The 4fσ level of NeH¹⁰⁺ at R = 0.6 bohr

An electron in ℝ³ has H = −½Δ − 10/r_A − 1/r_B in atomic units, with A and B fixed 0.6 apart. In ξ = (r_A+r_B)/0.6 and η = (r_B−r_A)/0.6, 4fσ has axial angular momentum m = 0, no node in ξ and 3 nodes in η. We enclose the 4fσ eigenvalue E.

Bounds are rounded outwards (lower ones down, upper ones up). Gaps and percentages come from the printed numbers, unless stated otherwise.

At R = 0 the level is the 4f state of charge 11, at −121/32. 1sσ, 2pσ, 3dσ and 4fσ never cross, so at large R they end at −50 (n = 1 on A), −25/2 (n = 2 on A), −50/9 (n = 3 on A) and −25/8 (n = 4 on A), 4fσ with parabolic numbers n₁ = 0, n₂ = 3. The united-atom series −121/32 − (121/1008)R² estimates −3.8245, without proof.

With E = −(50/9)p², 2r_Ar_B(H−E) splits into
X = −∂(ξ²−1)∂ + p²(ξ²−1) − 6.6ξ on ξ > 1 and Y = −∂(1−η²)∂ + p²(1−η²) − 5.4η on |η| < 1.
Let α be X's lowest eigenvalue, and β Y's fourth. Both grow with p, and they cancel at the p of 4fσ. So any p and λ with α ≥ λ ≥ −β prove E ≥ −(50/9)p², and the reverse inequalities prove the reverse.

For a lower bound take p = 0.835 and λ = −12.6, and put ν = 6.6/2p = 660/167 and x = 1.67(ξ−1). Expand in Laguerre functions, f = e^(−x/2) Σ cₖLₖ(x). X is the diagonal 3.34(k+1/2) − ν(ν−1) − 6.6, plus D†D with D = x d/dx + x/2 − 493/167. D†D is a sum of squares that link neighbouring k. Dropping the squares that reach k ≥ 3 can only lower X + 12.6. It leaves a diagonal tail ≥ 6.02 and this form, exact in the proof and rounded here:
−3.997c₀² − 0.6570c₁² + 2.683c₂² + (2.952c₀ + c₁)² + (1.952c₁ + 2c₂)².
Gaussian elimination, here and below on the exact form, gives the pivots 4.72 (c₀), 2.31 (c₁), 0.0745 (c₂). Each negative one counts an eigenvalue under λ, and with no negative pivot, α ≥ −12.6.

On series Σ (2l+1)uₗPₗ(η) of Legendre polynomials, Y − 12.6 has the form Σ [(2l+1)(l²+l−18)uₗ² + 5.4(l+1)(uₗ−uₗ₊₁)² + 0.697225(l+1)(l+2)(uₗ−uₗ₊₂)²/(2l+3)]. Dropping the squares that reach l ≥ 7 leaves a tail ≥ 38 and this symmetric 7×7 band matrix:
l | diagonal | to l+1 | to l+2 | pivot
0 | −12.14 | −5.4 | −0.4648 | −12.1
1 | −30.96 | −10.8 | −0.8367 | −28.6
2 | −31.34 | −16.2 | −1.195 | −27.4
3 | −1.814 | −21.6 | −1.549 | 7.43
4 | 69.70 | −27 | −1.902 | 10.9
5 | 192.9 | −32.4 | – | 102
6 | 346.3 | – | – | 332
With 3 negative pivots, β ≥ 12.6 and E ≥ −(50/9)(0.835)² ≥ −3.874.

For an upper bound keep every square, but set the coefficients with k ≥ 3 or l ≥ 7 to zero, which can only raise α and β. At p = 0.825, λ = −12.7 and ν = 4, X + 12.7 gives
−4.25c₀² − 0.95c₁² + 2.35c₂² + (3c₀ + c₁)² + (2c₁ + 2c₂)² + c₂²,
which is about −0.050 at (c₀, c₁, c₂) = (−4, 6, −3), so α < −12.7. Y − 12.7 gives Σ [(2l+1)(l²+l−18.1)uₗ² + 5.4(l+1)(uₗ−uₗ₊₁)² + 0.680625(l+1)(l+2)(uₗ−uₗ₊₂)²/(2l+3)]:
l | diagonal | to l+1 | to l+2 | pivot
0 | −12.25 | −5.4 | −0.4538 | −12.2
1 | −31.28 | −10.8 | −0.8168 | −28.9
2 | −31.88 | −16.2 | −1.167 | −28.0
3 | −2.571 | −21.6 | −1.513 | 6.49
4 | 68.72 | −27 | −1.856 | 1.23
5 | 194.0 | −32.4 | – | −634
6 | 385.3 | – | – | 393
With 4 negative pivots, β < 12.7 and E < −3.781.

Keeping N Laguerre and L Legendre terms, and tuning p, gives these bounds on E. The spreads are the distances between the two bounds on α, and on β, at the true p.
N | L | α spread | β spread | lower | upper | gap/(−E) | time
0 | 0 | – | – | −11.7 | none | – | 6 ms
2 | 5 | 3 | 0.5 | −4.33 | −3.21 | 29% | 10 ms
3 | 7 | 0.2 | 0.0008 | −3.851 | −3.797 | 1.4% | 9 ms
4 | 7 | 5×10⁻⁶ | 0.0008 | −3.82981 | −3.82956 | 0.0065% | 7 ms
4 | 9 | 5×10⁻⁶ | 1×10⁻⁷ | −3.8295683 | −3.8295668 | 3.9×10⁻⁵% | 7 ms
5 | 9 | 1×10⁻⁷ | 1×10⁻⁷ | −3.829567792 | −3.829567728 | 1.7×10⁻⁶% | 7 ms
The first row, with no squares, solves 2p + 3.3/p − 10.89/p² = 0. With long cuts but one whole group of squares omitted, the bound is −7.23 without 5.4(1−η) (89% too low), −5.26 without D†D (37% too low) and −3.93 without p²(1−η²) (2.6% too low). The estimate −3.8245 was 0.13% too high.

Uncertified, the eigenfunctions of X and Y for 4fσ have ⟨ξ⟩ = 4.142, ⟨ξ²⟩ = 19.60, ⟨η⟩ = −0.124 and ⟨η²⟩ = 0.524. So ⟨1/r_A⟩ = (10/3)(4.142 − 0.124)/(19.60 − 0.524) = 0.702, ⟨1/r_B⟩ = (10/3)(4.142 + 0.124)/(19.60 − 0.524) = 0.745. Their unrounded values give ⟨−½Δ⟩ = 3.94 and, by the virial theorem, dE/dR = −0.18.

Going through the united atom's n = 4 shell, cuts that reach a gap of 0.01% before rounding give:
level | ξ, η nodes | p | N | L | E
4sσ | 3, 0 | 0.80 | 7 | 5 | [−3.5585, −3.5581]
4pσ | 2, 1 | 0.82 | 5 | 6 | [−3.7463, −3.7460]
4pπ | 2, 0 | 0.81 | 6 | 5 | [−3.6272, −3.6270]
4dσ | 1, 2 | 0.84 | 4 | 7 | [−3.9370, −3.9369]
4dπ | 1, 1 | 0.83 | 5 | 6 | [−3.7829, −3.7827]
4dδ | 1, 0 | 0.82 | 3 | 5 | [−3.6931, −3.6929]
4fσ | 0, 3 | 0.83 | 4 | 7 | [−3.8299, −3.8295]
4fπ | 0, 2 | 0.83 | 4 | 6 | [−3.8123, −3.8119]
4fδ | 0, 1 | 0.82 | 3 | 5 | [−3.7759, −3.7755]
4fφ | 0, 0 | 0.82 | 3 | 4 | [−3.7343, −3.7339]
This proves 4dσ < 4fσ < 4fπ < 4dπ < 4fδ < 4pσ < 4fφ < 4dδ < 4pπ < 4sσ.